7 repelling beads joined by 14 springs into a circulant graph

Classical beads a to g move in three dimensions. Each of the springs ab, ac, ad, ag, bc, bf, bg, cd, ce, de, df, ef, eg, fg has the energy r²/2, and each of the 21 pairs of beads adds 1/r, r being their distance. Springs can cross. Enclose the lowest energy E₀.

Bounds are rounded outwards (lower ones down, upper ones up), the best c down, and energies in other dimensions up. Unless stated otherwise, gaps come from the printed bounds.

For any w > 0, 1/r ≥ m(w) − wr²/2 with m = (3/2)w^(1/3), and equality at w = 1/r³. Giving each pair a weight w leaves Σ m(w) plus a quadratic form in the positions, with the matrix Ω = L − L(w), where L is the springs' graph Laplacian and L(w) that of the weights. So Ω ⪰ 0 proves E₀ ≥ Σ m(w).

Equal weights. The degrees are 4, 4, 4, 4, 4, 4, 4, and det(λ − L) = λ(λ³ − 14λ² + 63λ − 91)². Its lowest nonzero root, 3.1981, must cover the eigenvalue 7w of L(w), so w = 0.4568 (rounded down) and E₀ ≥ 24.25.

Paths. There are 14, 7 pairs at graph distances D = 1, 2. Try w = c/D³. By Cauchy–Schwarz a pair's r² is at most D times the sum of r² along a shortest path, so it loads each spring there by c/D², shared equally among such paths. The loads, divided by c, are
ad ag bc bf ce df eg: 1 + (4/3)/4 = 1.3333
ab ac bg cd de ef fg: 1 + (2/3)/4 = 1.1667
Loads up to 1 keep Ω ⪰ 0, so c ≈ 0.7500. The unrounded c gives m ≈ 1.3628, 0.6814 and E₀ ≥ 23.84. Testing Ω directly allows c = 0.8706, for 25.06.

Free weights. E is convex in the Gram matrix of the beads, so its minimum in 6 dimensions is easy to find, and its unrounded distances give the best w, here rounded down.
pairs | D | r | w | m | r in 3D
ab ac bg cd de ef fg | 1 | 1.034 | 0.903 | 1.4498 | 0.88–1.06
ad ag bc bf ce df eg | 1 | 1.179 | 0.609 | 1.2714 | 1.12–1.46
ae af bd be cf cg dg | 2 | 1.547 | 0.27 | 0.9695 | 1.43–1.66
Ω has the diagonal 0.436, 0.436, 0.436, 0.436, 0.436, 0.436, 0.436, and exact elimination finds only the positive pivots 0.436, 0.414, 0.004, 0.004, 0.004, 0.002. So E₀ ≥ 25.83. Weights of 14 digits (<0.01 s) give 25.84, and with the best of 150 descents in 3D,
25.84 ≤ E₀ ≤ 26.11.

Relative to the upper bound, the gap is 7.1% with equal weights, 8.7% with paths, 4.0% with the best c and 1.0% with free weights. The relaxed optimum spans 4 dimensions (numerically), with Σx² = 1.80, 1.80, 0.629, 0.629 along its principal axes. The trial has Σx² = 2.07, 1.99, 0.933. Of the gap, from unrounded values, 16.5% is the quadratic form Ω, and the tangents lose 83.5%, led by the rows of ad (36.5%), ab (35.7%) and ae (11.3%). The best energies found in 1D (33.47) and in 2D (27.00) obey the same bound.